Choosing operators to bound an observable: two C–H σ bonds and one empty orbital of methylmagnesium chloride with its C–H4, C–H5 and C–H6 bonds stretched to 1.20 Å

Methylmagnesium chloride (CH₃ClMg, SMILES C[Mg]Cl), with its C–H4, C–H5 and C–H6 bonds stretched from 1.09 to 1.20 Å. We keep 4 electrons in 5 atom-centred combinations of RHF/6-31G orbitals, and freeze the other 34. They are 1 = sp(C→H4), 2 = s(H4), 3 = sp(C→H5), 4 = s(H5), 5 = p(Mg).

Let a_p and b_p remove an up and a down electron from orbital p, and E_pq = a_p†a_q + b_p†b_q. Then H = Σ h_pq E_pq + ½ Σ (pq|rs) (E_pq E_rs − δ_qr E_ps) is defined by these rounded integrals, with h_pq = h_qp and (pq|rs) = (qp|rs) = (rs|pq). Any others are set to zero. That can drop small repulsion integrals, apart from their mean field, which we add to h. With that and the rounding, this H is only a model of the active space. Energies are in millihartree.
h11 = −1800, h22 = −1427, h33 = −1800, h44 = −1427, h55 = −629, h12 = −337, h13 = −146, h14 = −45, h15 = 50, h23 = −45, h24 = −28, h25 = 51, h34 = −337, h35 = 50, h45 = 51
(11|11) = 751, (11|22) = 458, (11|33) = 622, (11|44) = 354, (11|55) = 188, (22|22) = 798, (22|33) = 354, (22|44) = 244, (22|55) = 162, (33|33) = 751, (33|44) = 458, (33|55) = 188, (44|44) = 798, (44|55) = 162, (55|55) = 266
(12|12) = 12, (13|13) = 66, (14|14) = 5, (23|23) = 5, (34|34) = 12
(11|12) = −5, (11|13) = 33, (11|14) = 17, (11|15) = −7, (11|23) = 6, (11|25) = −5, (11|34) = −23, (11|35) = −2, (11|45) = −4, (22|12) = 12, (22|13) = 24, (22|14) = 12, (22|15) = −8, (22|23) = −16, (22|24) = −2, (22|25) = −4, (22|34) = −7, (22|45) = −2, (33|12) = −23, (33|13) = 33, (33|14) = 6, (33|15) = −2, (33|23) = 17, (33|25) = −4, (33|34) = −5, (33|35) = −7, (33|45) = −5, (44|12) = −7, (44|13) = 24, (44|14) = −16, (44|23) = 12, (44|24) = −2, (44|25) = −2, (44|34) = 12, (44|35) = −8, (44|45) = −4, (55|13) = −5, (55|25) = 3, (55|45) = 3
(12|13) = 4, (12|23) = −2, (12|34) = 2, (13|14) = −4, (13|23) = −4, (13|34) = 4, (14|34) = −2

E₀ is the lowest energy of this finite-basis H for 4 electrons with total spin 0. ⟨H⟩ is linear in the moments γ_pq = ⟨E_pq⟩ and Γ(pq|rs) = ⟨E_pq E_rs⟩ − δ_qr γ_ps, the spin-free one- and two-electron reduced density matrices (RDMs). As H is real, we can take the state to be real, with γ_pq = γ_qp and Γ(pq|rs) = Γ(rs|pq) = Γ(qp|sr). Minimizing ⟨H⟩ over all values of the moments that meet a chosen set of necessary conditions is a semidefinite program, and gives a lower bound (the variational 2-RDM method, or bootstrap).

Our operators are the excitations E_pq, the triplet excitations M_pq = √6 b_p†a_q, the singlet pairs S_pq = b_q a_p + b_p a_q, the triplet pairs T_pq = √6 a_q a_p, the hole pairs S† and T†, and c_p = √2 a_p and c†. The square roots only clear fractions. Averaging a state over all directions of its spin leaves γ and Γ unchanged, so we always do so, for trial states too. Then γ and Γ determine the averages of our operators' products. Normal ordering gives
⟨E_pq†E_rs⟩ = δ_pr γ_qs + Γ(qp|rs)
⟨S_pq†S_rs⟩ = Γ(pr|qs) + Γ(ps|qr)
⟨T_pq†T_rs⟩ = Γ(pr|qs) − Γ(ps|qr)

The N-representability conditions that we impose are:
- Sum rules, two for the number of electrons and one for the total spin: Σ γ_pp = 4, Σ_r Γ(pq|rr) = 3γ_pq and Σ_r Γ(pr|rq) = 0.
- Box bounds: 0 ≤ γ_pp ≤ 2, 0 ≤ Γ(pp|qq) ≤ 4, and any other γ is within ±1 and Γ within ±2.
- ⟨A†A⟩ ≥ 0 for each single operator A above.
- The square O†O has ⟨O†O⟩ ≥ 0 for every real combination O of the operators in a chosen basis, so that their moment matrix ⟨A†B⟩ is positive semidefinite. It has a block for each type of operator, and the constant 1 counts as type E. Complete blocks give the P (S, T), Q (S†, T†) and G (E, M) conditions.

This H is small enough to diagonalize, so we do that first. To make a trial state, we take the main kets of the exact lowest state, and optimize and round their amplitudes. This trial state, which we don't normalize, gives an upper bound. In its kets, pq creates the singlet pair a_p†b_q† + a_q†b_p†, and pp creates a_p†b_p†.
ψ = 200|12 34⟩ + 175|11 34⟩ + 175|12 33⟩ + 146|11 33⟩ + 141|12 44⟩ + 141|22 34⟩ + 136|11 44⟩ + 136|22 33⟩ + 93|22 44⟩ − 25|12 35⟩ − 25|15 34⟩ − 24|12 45⟩ − 24|25 34⟩ − 22|11 35⟩ − 22|11 45⟩ − 22|15 33⟩ − 22|25 33⟩ − 17|15 44⟩ − 17|22 35⟩ − 14|22 45⟩ − 14|25 44⟩ + 9|13 24⟩ − 5|11 22⟩ − 5|11 24⟩ − 5|24 33⟩ − 5|33 44⟩ − 3|11 23⟩ − 3|13 55⟩ − 3|14 33⟩ − 3|14 55⟩ − 3|23 55⟩ + 2|12 55⟩ − 2|13 22⟩ − 2|13 25⟩ − 2|13 44⟩ − 2|13 45⟩ − 2|14 25⟩ − 2|23 45⟩ − 2|24 55⟩ + 2|34 55⟩
Its energy is U ≈ −5166.214, and its correlation energy, counted from the determinant of its most occupied natural orbitals, is 37. The orbitals hold 1.07, 0.91, 1.07, 0.91 and 0.03 electrons, each rounded separately. By the gap we mean U minus the lower bound, and by a gain or loss a rise or fall of the lower bound. We also solve with complete blocks beforehand, and use that bound and E₀ to judge our progress and decide when to stop.

We want to bound X = −0.25Γ(11|22) − 0.5Γ(12|21) in the lowest state with this number and spin. It is the correlation of the spins in orbitals 1 and 2, ⟨s_1·s_2⟩, and is −0.443 in ψ. That lowest state has ⟨H⟩ ≤ U, so we add that to the conditions, and find the least and the greatest X that they allow. We start from 25 operators, and drop 1 that adds little to the energy's bound. That gives this basis:
Block M: all but M55

We first find the interval that complete blocks allow, so that we can stop if ours gets nearly as narrow. At each step we look for single operators or groups of up to three that would rule out the solution at either end, and shortlist them by cheap estimates that use ψ. We try each candidate by solving for both ends again, and keep the one that narrows the interval most per operator. Those that we show or work through are picked afterwards: the winner, the best for each end and for the energy, and a sample that favours the better ones. We give each with the lowest eigenvalue that its block would have at each end's solution, and with what it would gain for the energy's own lower bound. The ends are rounded outwards, and their rises and falls follow from the rounded ends. Choices are made before rounding, and ties or very near ties are broken arbitrarily. Gains, losses and computed bounds follow from the rounded gaps, so a very small gain or loss shows as zero. Moments, matrix entries, weights and other diagnostics are each rounded from unrounded values, so they can disagree in the last digits, or show as zero when small. Numbers are computed in floating point unless they are called proved. Proved bounds are also rounded outwards, and the proof rounds U up. By the minimizer we mean the optimal moments, taken near their analytic centre if they aren't unique.

Step 1. Now −0.638 ≤ X ≤ −0.323, and the gap is 58.1. We try 16 candidates, and show 8.
The solution with the least X has Γ(44|44) = 0 (0.31 in ψ), Γ(33|44) = 0.76, Γ(34|43) = 0.76 and Γ(34|44) = 0.40. For O = S44 − 0.4 S34,
⟨O†O⟩ = 2Γ(44|44) + 0.16[Γ(33|44) + Γ(34|43)] − 1.6Γ(34|44) = 0.00 + 0.24 − 0.64 = −0.40, against 0.13 in ψ.
add | eigenvalue at the least X | at the greatest | rise of the least X | fall of the greatest | gain for the energy
E11, E44 | −0.29 | 0.11 | 0.010 | 0.000 | 0.3
S11, S12, S22 | −0.27 | −0.17 | 0.050 | 0.009 | 16.3
S11, S22 | −0.27 | −0.14 | 0.044 | 0.005 | 15.1
S12, S22 | −0.26 | −0.15 | 0.037 | 0.008 | 15.2
S33, S44 | −0.32 | −0.15 | 0.023 | 0.020 | 15.1
S34, S44 | −0.34 | −0.14 | 0.030 | 0.017 | 15.2
S11†, S22† | −0.26 | 0.085 | 0.032 | 0.000 | 3.7
T13, T23 | 0.22 | −0.13 | 0.000 | 0.007 | 0.0
We keep S11 and S22.

Step 2. Now −0.594 ≤ X ≤ −0.328, and the gap is 43.0. We try 19 candidates, and show 7.
The solution with the least X has Γ(44|44) = 0.02 (0.31 in ψ), Γ(33|33) = 0.27 and Γ(34|34) = 0.25. For O = S44 − 0.6 S33,
⟨O†O⟩ = 2Γ(44|44) + 0.72Γ(33|33) − 2.4Γ(34|34) = 0.04 + 0.19 − 0.60 = −0.37, against 0.047 in ψ.
add | at the least | at the greatest | rise | fall | energy
S23 | −0.00061 | −0.000014 | 0.000 | 0.000 | 0.0
S24 | −0.00020 | −0.000069 | 0.000 | 0.000 | 0.0
S33, S44 | −0.27 | −0.14 | 0.026 | 0.022 | 10.5
S34, S44 | −0.26 | −0.13 | 0.025 | 0.020 | 10.5
S44 | −0.0060 | −0.0010 | 0.000 | 0.000 | 0.3
S55 | −0.10 | −0.0039 | 0.000 | 0.000 | 0.1
T23, T25 | 0.041 | −0.063 | 0.000 | 0.006 | 0.6
We keep S33 and S44.

Step 3. Now −0.568 ≤ X ≤ −0.350, and the gap is 32.5. We try 18 candidates, and show 7.
The solution with the greatest X has Γ(25|52) = 0.049 (0.00 in ψ; coefficient 0 in ⟨H⟩), Γ(15|32) = 0.11 (0.07 in ψ; coefficient 0 in ⟨H⟩), Γ(11|33) = 0.93, Γ(12|35) = −0.12, Γ(13|31) = −0.42 and Γ(22|55) = 0.049. For O = T25 + 0.2 T13,
⟨O†O⟩ = [Γ(22|55) − Γ(25|52)] + 0.04[Γ(11|33) − Γ(13|31)] + 0.4[Γ(12|35) − Γ(15|32)] = 0.000 + 0.054 − 0.092 = −0.038, against 0.016 in ψ.
add | at the least | at the greatest | rise | fall | energy
E11, E12, E44 | −0.20 | −0.046 | 0.014 | 0.006 | 7.9
E12, E22, E33 | −0.18 | 0.041 | 0.008 | 0.000 | 1.0
S13 | −0.00026 | −0.00038 | 0.000 | 0.000 | 0.0
S35 | −0.012 | −0.00073 | 0.000 | 0.000 | 0.0
T13, T25 | 0.024 | −0.039 | 0.000 | 0.005 | 0.0
T23, T25 | 0.012 | −0.042 | 0.000 | 0.006 | 0.1
T24, T25 | 0.022 | −0.057 | 0.000 | 0.007 | 0.0
We keep E11, E12 and E44.

Step 4. Now −0.554 ≤ X ≤ −0.356, and the gap is 24.56. We try 25 candidates, and show 10.
The solution with the greatest X has Γ(12|21) = 0.48 (0.59 in ψ; coefficient 12 in ⟨H⟩, counting every term with this moment) and Γ(11|44) = 1.12 (1.00 in ψ). For A = E11, B = E12, C = E44 and D = E22,
⟨A†A⟩ = γ11 + Γ(11|11) = 1.6253
⟨A†B⟩ = γ12 + Γ(11|12) = 1.4534, ⟨B†B⟩ = γ22 + Γ(12|21) = 1.3418
⟨A†C⟩ = Γ(11|44) = 1.1222, ⟨B†C⟩ = Γ(12|44) = 0.8717, ⟨C†C⟩ = γ44 + Γ(44|44) = 1.188
⟨A†D⟩ = Γ(11|22) = 0.476, ⟨B†D⟩ = Γ(12|22) = 0.400, ⟨C†D⟩ = Γ(22|44) = 0.693, ⟨D†D⟩ = γ22 + Γ(22|22) = 1.18
So O = A − 0.9B − 0.36C + 0.1D has ⟨O†O⟩ = −0.0080, against 0.078 in ψ.
add | at the least | at the greatest | rise | fall | energy
E21 | −0.0091 | −0.0090 | 0.001 | 0.003 | 0.41
E22 | −0.0060 | −0.0046 | 0.001 | 0.002 | 0.03
E22, E33 | −0.074 | −0.028 | 0.010 | 0.005 | 3.45
E33, E34, E43 | −0.10 | −0.064 | 0.020 | 0.019 | 7.25
E35 | −0.059 | −0.0047 | 0.003 | 0.001 | 0.76
E43 | −0.055 | −0.012 | 0.008 | 0.003 | 3.46
E51 | −0.0018 | −0.0023 | 0.000 | 0.001 | 0.07
E52 | −0.0034 | −0.0016 | 0.000 | 0.001 | 0.06
S12 | −0.046 | −0.022 | 0.005 | 0.002 | 1.63
S55 | −0.047 | −0.0072 | 0.000 | 0.000 | 0.01
We keep E33, E34 and E43.

Step 5. Now −0.534 ≤ X ≤ −0.375, and the gap is 17.31. We try 25 candidates, and show 4.
The solution with the least X has Γ(44|44) = 0.230 (0.31 in ψ), Γ(14|14) = −0.07 (−0.01 in ψ; coefficient 5 in ⟨H⟩), Γ(11|11) = 0.30, Γ(13|14) = 0.02, Γ(33|44) = 0.60, Γ(34|43) = 0.60 and Γ(34|44) = 0.393. For O = S44 − 0.6 S34 + 0.2 S11,
⟨O†O⟩ = 2Γ(44|44) + 0.36[Γ(33|44) + Γ(34|43)] + 0.08Γ(11|11) − 2.4Γ(34|44) + 0.8Γ(14|14) − 0.48Γ(13|14) = 0.460 + 0.432 + 0.024 − 0.943 − 0.056 − 0.010 = −0.093, against 0.053 in ψ.
add | at the least | at the greatest | rise | fall | energy
E15 | −0.037 | −0.0038 | 0.002 | 0.000 | 0.04
E22 | −0.080 | −0.028 | 0.015 | 0.007 | 4.65
E22, E54, E55 | −0.083 | −0.048 | 0.020 | 0.018 | 6.79
S34 | −0.093 | −0.017 | 0.011 | 0.003 | 4.10
We keep E22, which counts the electrons in s(H4).

Step 6. Now −0.5187 ≤ X ≤ −0.3821, and the gap is 12.66. We try 24 candidates, and show 9.
The solution with the least X has Γ(14|14) = −0.095 (−0.01 in ψ; coefficient 5 in ⟨H⟩), Γ(44|44) = 0.279 (0.311 in ψ), Γ(11|11) = 0.35, Γ(13|14) = 0.015, Γ(33|44) = 0.61, Γ(34|43) = 0.61 and Γ(34|44) = 0.411. For O = S44 − 0.7 S34 + 0.3 S11,
⟨O†O⟩ = 2Γ(44|44) + 0.49[Γ(33|44) + Γ(34|43)] + 0.18Γ(11|11) − 2.8Γ(34|44) + 1.2Γ(14|14) − 0.84Γ(13|14) = 0.558 + 0.598 + 0.063 − 1.151 − 0.114 − 0.013 = −0.059, against 0.081 in ψ.
add | at the least | at the greatest | rise | fall | energy
E32 | −0.0015 | −0.000076 | 0.0005 | 0.0001 | 0.13
E51 | −0.0052 | −0.014 | 0.0019 | 0.0047 | 1.16
E52 | −0.0044 | −0.013 | 0.0016 | 0.0049 | 1.17
E53 | −0.0082 | −0.0060 | 0.0047 | 0.0026 | 1.10
E53, E55 | −0.0086 | −0.030 | 0.0050 | 0.0118 | 2.26
S12 | −0.056 | −0.0092 | 0.0084 | 0.0007 | 2.03
S34 | −0.061 | −0.010 | 0.0076 | 0.0016 | 1.73
S11†, S12†, S33† | −0.041 | 0.029 | 0.0038 | 0.0000 | 0.04
T13, T25 | 0.0073 | −0.028 | 0.0000 | 0.0030 | 0.02
We keep S34, which takes a singlet pair from sp(C→H5) and s(H5).

Step 7. Now −0.5111 ≤ X ≤ −0.3837, and the gap is 10.93. We try 27 candidates, and show 9.
The solution with the greatest X has Γ(25|52) = 0.022 (−0.001 in ψ; coefficient 0 in ⟨H⟩), Γ(22|44) = 0.77, Γ(22|45) = −0.108, Γ(22|55) = 0.022, Γ(24|42) = −0.43 and Γ(24|52) = 0.077. For O = T25 + 0.2 T24,
⟨O†O⟩ = [Γ(22|55) − Γ(25|52)] + 0.04[Γ(22|44) − Γ(24|42)] + 0.4[Γ(22|45) − Γ(24|52)] = 0.000 + 0.048 − 0.074 = −0.026, against 0.0056 in ψ.
add | at the least | at the greatest | rise | fall | energy
E15, E32, E42 | −0.029 | −0.0080 | 0.0025 | 0.0018 | 0.45
E21 | −0.010 | −0.0083 | 0.0032 | 0.0040 | 1.30
E45 | −0.012 | −0.0023 | 0.0006 | 0.0001 | 0.01
E52 | −0.0068 | −0.012 | 0.0019 | 0.0054 | 1.07
E53 | −0.0085 | −0.0058 | 0.0047 | 0.0024 | 1.02
E53, E55 | −0.0088 | −0.029 | 0.0050 | 0.0111 | 1.98
S14 | −0.0062 | −0.0022 | 0.0009 | 0.0005 | 0.49
S23 | −0.0059 | −0.0018 | 0.0007 | 0.0004 | 0.34
T24, T25 | 0.0011 | −0.028 | 0.0000 | 0.0041 | 0.10
We keep E53 and E55.

Step 8. Now −0.5061 ≤ X ≤ −0.3948, and the gap is 8.95. We try 23 candidates, and show 9.
The solution with the least X has Γ(14|23) = 0.07 (0.01 in ψ; coefficient 0 in ⟨H⟩) and Γ(12|21) = 0.67 (0.59 in ψ; coefficient 12 in ⟨H⟩). For A = T12, B = T34 and C = T25,
⟨A†A⟩ = Γ(11|22) − Γ(12|21) = 0.00
⟨A†B⟩ = Γ(13|24) − Γ(14|23) = −0.048, ⟨B†B⟩ = Γ(33|44) − Γ(34|43) = 0
⟨A†C⟩ = Γ(12|25) − Γ(15|22) = −0.01, ⟨B†C⟩ = Γ(23|54) − Γ(24|53) = −0.02, ⟨C†C⟩ = Γ(22|55) − Γ(25|52) = 0.02
So O = A + B + 0.4C has ⟨O†O⟩ = −0.12, against 0.006 in ψ.
add | at the least | at the greatest | rise | fall | energy
E13, E24 | −0.014 | −0.0089 | 0.0009 | 0.0010 | 0.60
E15 | −0.017 | −0.00079 | 0.0009 | 0.0000 | 0.08
E51 | −0.017 | −0.0055 | 0.0044 | 0.0008 | 0.96
S12 | −0.078 | −0.023 | 0.0052 | 0.0034 | 1.55
S12, S13, S55 | −0.083 | −0.035 | 0.0061 | 0.0041 | 1.76
S13 | −0.0057 | −0.0025 | 0.0009 | 0.0004 | 0.30
S24 | −0.0045 | −0.0022 | 0.0007 | 0.0004 | 0.25
T12, T25, T34 | −0.055 | −0.015 | 0.0017 | 0.0009 | 0.68
T14, T45 | −0.020 | 0.0040 | 0.0012 | 0.0000 | 0.22
We keep S12, which takes a singlet pair from sp(C→H4) and s(H4).

Step 9. Now −0.5009 ≤ X ≤ −0.3982, and the gap is 7.40. We try 25 candidates, and show 7.
The solution with the greatest X has γ22 = 0.881 (0.911 in ψ) and Γ(13|31) = −0.615 (−0.588 in ψ; coefficient 66 in ⟨H⟩). For A = E31, B = E42 and C = E52,
⟨A†A⟩ = γ11 + Γ(13|31) = 0.473
⟨A†B⟩ = Γ(13|42) = −0.4587, ⟨B†B⟩ = γ22 + Γ(24|42) = 0.450
⟨A†C⟩ = Γ(13|52) = 0.058, ⟨B†C⟩ = Γ(24|52) = 0.068, ⟨C†C⟩ = γ22 + Γ(25|52) = 0.89
So O = A + B − 0.1C has ⟨O†O⟩ = −0.011, against 0.023 in ψ.
add | at the least | at the greatest | rise | fall | energy
E15, E25, E51 | −0.025 | −0.0029 | 0.0041 | 0.0008 | 0.88
E21 | −0.011 | −0.0029 | 0.0028 | 0.0011 | 0.54
E31, E42, E52 | −0.019 | −0.0076 | 0.0047 | 0.0019 | 1.23
E42 | −0.00011 | −0.00053 | 0.0001 | 0.0004 | 0.04
E51 | −0.015 | −0.0028 | 0.0040 | 0.0007 | 0.83
S24 | −0.0022 | −0.0022 | 0.0004 | 0.0003 | 0.11
T12, T34 | −0.040 | −0.012 | 0.0011 | 0.0004 | 0.30
We keep E51, which moves an electron from sp(C→H4) to p(Mg).

Step 10. Now −0.4969 ≤ X ≤ −0.3989, and the gap is 6.57. We try 24 candidates, and show 8.
The solution with the least X has Γ(35|45) = 0.0098 (0.003 in ψ; coefficient 0 in ⟨H⟩), Γ(33|33) = 0.460 (0.472 in ψ), Γ(33|34) = 0.5210, Γ(33|44) = 0.595, Γ(34|43) = 0.595, Γ(35|35) = 0.0023 and Γ(55|55) = 0. For O = S55 + 0.6 S33 − 0.5 S34,
⟨O†O⟩ = 2Γ(55|55) + 0.72Γ(33|33) + 0.25[Γ(33|44) + Γ(34|43)] + 2.4Γ(35|35) − 2Γ(35|45) − 1.2Γ(33|34) = 0.0000 + 0.3312 + 0.2975 + 0.0055 − 0.0196 − 0.6252 = −0.0106, against 0.0044 in ψ.
add | at the least | at the greatest | rise | fall | energy
E13, E23, E24 | −0.010 | −0.0082 | 0.0019 | 0.0024 | 0.55
E21 | −0.010 | −0.0040 | 0.0034 | 0.0018 | 0.73
E31 | −0.0010 | −0.00062 | 0.0005 | 0.0004 | 0.09
E31, E41 | −0.0091 | −0.0015 | 0.0017 | 0.0006 | 0.21
E31, E42 | −0.015 | −0.0074 | 0.0017 | 0.0012 | 0.50
S13 | −0.0030 | −0.0021 | 0.0006 | 0.0003 | 0.10
S23 | −0.0021 | −0.0019 | 0.0004 | 0.0003 | 0.08
S55 | −0.0095 | −0.0064 | 0.0001 | 0.0001 | 0.03
We keep E21, which moves an electron from sp(C→H4) to s(H4).

Step 11. Now −0.4935 ≤ X ≤ −0.4007, and the gap is 5.84. We try 22 candidates, and show 9.
The solution with the greatest X has Γ(13|31) = −0.622 (−0.588 in ψ; coefficient 66 in ⟨H⟩) and Γ(24|42) = −0.437 (−0.425 in ψ; coefficient 0 in ⟨H⟩). For A = E13, B = E24 and C = E53,
⟨A†A⟩ = γ33 + Γ(13|31) = 0.448
⟨A†B⟩ = Γ(13|42) = −0.4539, ⟨B†B⟩ = γ44 + Γ(24|42) = 0.476
⟨A†C⟩ = Γ(13|35) = 0.088, ⟨B†C⟩ = Γ(24|35) = 0.082, ⟨C†C⟩ = γ33 + Γ(35|53) = 1.07
So O = A + B − 0.2C has ⟨O†O⟩ = −0.0090, against 0.029 in ψ.
add | at the least | at the greatest | rise | fall | energy
E31, E41, E42 | −0.014 | −0.0087 | 0.0027 | 0.0021 | 0.66
E13, E23, E24 | −0.011 | −0.0093 | 0.0019 | 0.0029 | 0.66
E13, E24 | −0.010 | −0.0082 | 0.0015 | 0.0015 | 0.56
E31, E42 | −0.012 | −0.0080 | 0.0015 | 0.0016 | 0.56
E32 | −0.00086 | −0.00065 | 0.0004 | 0.0003 | 0.08
E54 | −0.0010 | −0.00080 | 0.0004 | 0.0003 | 0.09
S13 | −0.0038 | −0.0020 | 0.0011 | 0.0004 | 0.15
S24 | −0.0031 | −0.0018 | 0.0007 | 0.0003 | 0.12
S35 | −0.0039 | −0.0017 | 0.0002 | 0.0002 | 0.09
We keep E31, E41 and E42.

We have added 20 operators. We stop here to keep the program small. A greedy search for the energy's bound, in which we allow larger groups, would have added E11, E12, E13, E21, E22, E24, E31, E33, E34, E42, E43, E44, E52, E53, S11, S12, S22, S33, S34 and S44 instead.
basis | least X | greatest X | energy's gap
chosen for X | −0.491 | −0.402 | 5.18
chosen for the energy | −0.489 | −0.405 | 4.34
complete | −0.467 | −0.424 | 1.110

For a proof, we bound H + fX from below with our basis, where 1/|f| is about the multiplier of the energy condition at each end. The certificates, rounded to rational numbers and verified in exact arithmetic, prove that in every state with this number and spin:
⟨H⟩ + 240X ≥ −5283.99, so ⟨H⟩ ≤ −5166.21 gives X ≥ −0.491.
⟨H⟩ − 230X ≥ −5073.56, so ⟨H⟩ ≤ −5166.21 gives X ≤ −0.402.
So we have proved −0.491 ≤ X ≤ −0.402 in the lowest state of this H with this number and spin. The exact state from our earlier diagonalization has X ≈ −0.443.